Moment hierarchy for the mixed-field Ising antiferromagnet on the star lattice, J = (1, 1), g = 0.8, h = 1.5

Spins 1/2 with Pauli matrices X, Y, Z sit on the infinite star lattice (3.12²). Its 2D cell has six sites (A1 to A6), and A6(0,−1) is A6 shifted by (0,−1) cells. Each cell's nine bonds form two symmetry classes:
class 1, J₁ = 1: A1–A2, A1–A3, A2–A3, A4–A5, A4–A6, A5–A6 (making triangles)
class 2, J₂ = 1: A1–A6(0,−1), A2–A4, A3–A5(−1,0) (making dimers)
H = Σ J ZᵢZⱼ − h Σ Xᵢ − g Σ Zᵢ counts each bond once, with g = 0.8 and h = 1.5. Bound the ground-state energy per site, e.

Bounds and proved ranges are rounded outwards (lower ends down, upper ends up). Gaps and percentages come from the printed numbers.

Let z₁, z₂ be the means of ⟨ZZ⟩ over each class, x that of ⟨X⟩ over the sites and m that of ⟨Z⟩ over the sites. Then e = z₁ + 0.5 z₂ − 1.5 x − 0.8 m. Squares give a first bound. Products are symmetrized, so that anticommuting strings cancel, and a string outside H is bounded by ±1.
Call A1 site 0 and A2, A3, A6(0,−1) sites 1 to 3, with T₁ = Z₀Z₁+Z₀Z₂, T₂ = Z₀Z₃, T₃ = X₀ and T₄ = Z₀. For V = −1.2 − 0.3 T₁ − 0.3 T₂ + T₃ + 0.3 T₄,
  0 ≤ V² = 1.44 + 0.72 T₁ + 0.72 T₂ − 2.4 T₃ − 0.72 T₄ + 0.09 T₁² + 0.18 T₁T₂ − 0.6 T₁T₃ − 0.18 T₁T₄ + 0.09 T₂² − 0.6 T₂T₃ − 0.18 T₂T₄ + T₃² + 0.6 T₃T₄ + 0.09 T₄².
On average T₁ = 2z₁, T₂ = z₂, T₃ = x, T₄ = m, T₁² = 2 + 2z₁, T₁T₂ ≤ 2, T₁T₃ = 0, T₁T₄ = 2m, T₂² = 1, T₂T₃ = 0, T₂T₄ = m, T₃² = 1, T₃T₄ = 0 and T₄² = 1, so 1.62 z₁ + 0.72 z₂ − 2.4 x − 1.26 m ≥ −3.16.
Multiplying by 50/81 gives e ≥ −1.95062 + R, with the remainder R = 0.05556 z₂ − 0.01852 x − 0.02223 m (rounded away from zero). Since z₂ ≥ −1, x ≤ 1 and m ≤ 1, R ≥ −0.09631. So e ≥ −2.0470.

Any state bounds e from above. These repeat a unit along the given cell vectors, perhaps with commuting or disjoint gates on top, so that interval arithmetic can evaluate them on the infinite lattice.
optimized unit | repeated by | e ≤
six unentangled spins | (1,0) (0,1) | −1.6011
six spins with 9 commuting gates exp(−iθSᶻSᶻ), one a bond, in local axes | (1,0) (0,1) | −1.7453
one 12-site cluster | (1,0) (1,−2) | −1.7254
one 12-site cluster joined by three 4-site gates | (1,0) (1,−2) | −1.7643

The matrix ⟨P†Q⟩ over any list of operators is positive semidefinite in every state. A ground state averaged over symmetries keeps its energy, so entries can be equated under translations and 12 point operations, and many vanish or coincide by spin symmetries and time reversal. Optimizing over the remaining entries, or moments, is a semidefinite program, whose dual certificate is verified in interval arithmetic. The list is centred on A1, with 1 included, and reach is the sum of an operator's sites' distances from the centre, in bonds. For example, with A1, A2, A6(0,−1), A3 as sites 0 to 3, the matrix's real part includes
P \ Q | Z₀ | Z₁ | Z₂ | Z₃ | iY₀
Z₀ | 1 | z₁ | z₂ | z₁ | x
Z₁ | z₁ | 1 | ⟨Z₁Z₂⟩ | z₁ | 0
Z₂ | z₂ | ⟨Z₁Z₂⟩ | 1 | ⟨Z₁Z₂⟩ | 0
Z₃ | z₁ | z₁ | ⟨Z₁Z₂⟩ | 1 | 0
iY₀ | x | 0 | 0 | 0 | 1

rung | operators added (how many) | moments | e ≥ | relative gap to −1.7643 | uncertified z₁, z₂, x, m | seconds
1 | X, Y, Z to reach 1 (12); H's own bond strings to reach 1 (3) | 20 | −1.8100 | 2.6% | −0.24, −0.43, 0.83, 0.13 | <0.1
2 | X, Y, Z to reach 3 (42); H's own bond strings to reach 4 (9) | 127 | −1.7850 | 1.2% | −0.23, −0.36, 0.84, 0.14 | <0.1
3 | other Pauli strings on bonds to reach 3 (64) | 556 | −1.7691 | 0.27% | −0.19, −0.31, 0.87, 0.14 | 0.3
4 | products of spins two steps apart to reach 2 (54) | 957 | −1.7683 | 0.23% | −0.19, −0.31, 0.87, 0.14 | 0.9
5 | three-spin products to reach 2 (81) | 1282 | −1.7681 | 0.22% | −0.19, −0.31, 0.87, 0.14 | 3
6 | X, Y, Z to reach 5 (102); H's own bond strings to reach 5 (15); other Pauli strings on bonds to reach 6 (136); products of spins two steps apart to reach 3 (72); three-spin products to reach 3 (189) | 6977 | −1.7673 | 0.17% | −0.19, −0.30, 0.88, 0.14 | 100
Three-spin products live on connected triples.

Starting from rung 5's −1.7681, each group of operators is either dropped or extended by one shell, and the extensions' gains were used to choose rung 6:
operators | e ≥ if dropped | next reach (how many) | moments | e ≥ if extended
X, Y, Z | −1.7711 | 4 (66) | 2023 | −1.7676
H's own bond strings | −1.7681 | 5 (15) | 1471 | −1.7680
other Pauli strings on bonds | −1.7685 | 4 (72) | 1451 | −1.7680
products of spins two steps apart | −1.7683 | 3 (72) | 1479 | −1.7680
three-spin products | −1.7683 | 3 (189) | 1786 | −1.7680
Dropping X, Y, Z costs most, 0.003 or 79% of that rung's gap. Of the extensions that were run, that of X, Y, Z gains most, 0.0005 or 13% of that rung's gap. Adding other Pauli strings on bonds gained 0.0159 at first, but only 0.0004 of that is lost by dropping them now.

Rung 6 raises the −2.0470 worked out above to −1.7673, with a separate certificate that isn't printed. So −1.7673 ≤ e ≤ −1.7643, which is 0.1632 to 0.1662 below the unentangled state's −1.6011. Diagonalizing 12 sites with periods (1,0) (1,−2) gives an uncertified −1.7709, which the lower bound rules out for the infinite lattice. Minimizing and maximizing a mean under rung 5 and e ≤ −1.7643 bounds it too.
symmetry-averaged mean | rung 6, uncertified | best trial state | proved range
z₁ | −0.188 | −0.183 | −0.221 to −0.155
z₂ | −0.304 | −0.288 | −0.378 to −0.238
x | 0.875 | 0.881 | not run
m | 0.143 | 0.144 | 0.106 to 0.180
ZZ on A1–A4 (2 steps) | 0.117 | not run | 0.084 to 0.159
ZZ on A1–A5 (3 steps) | −0.011 | not run | −0.119 to 0.076
ZZ on A1–A2(0,−1) (3 steps) | −0.031 | not run | −0.100 to 0.029
ZZ on A1–A2(−1,0) (4 steps) | 0.039 | not run | not run
ZZ on A1–A1(0,1) (4 steps) | 0.039 | not run | not run

At other values of g, rung 5 and a state with commuting gates, its repeating unit and angles chosen afresh for each row, give these bounds, beside the rung's uncertified means:
g | e ≥ | e ≤ | relative gap | z₁ | z₂ | x | m | ZZ on A1–A4
0.2 | −1.7145 | −1.6915 | 1.4% | −0.21 | −0.36 | 0.88 | 0.04 | 0.11
0.4 | −1.7252 | −1.7022 | 1.4% | −0.21 | −0.35 | 0.88 | 0.07 | 0.11
0.6 | −1.7431 | −1.7202 | 1.3% | −0.20 | −0.33 | 0.88 | 0.11 | 0.12
1 | −1.8002 | −1.7778 | 1.3% | −0.17 | −0.28 | 0.87 | 0.18 | 0.13
1.2 | −1.8396 | −1.8176 | 1.2% | −0.15 | −0.25 | 0.87 | 0.21 | 0.14
1.6 | −1.9401 | −1.9200 | 1.0% | −0.10 | −0.17 | 0.86 | 0.29 | 0.16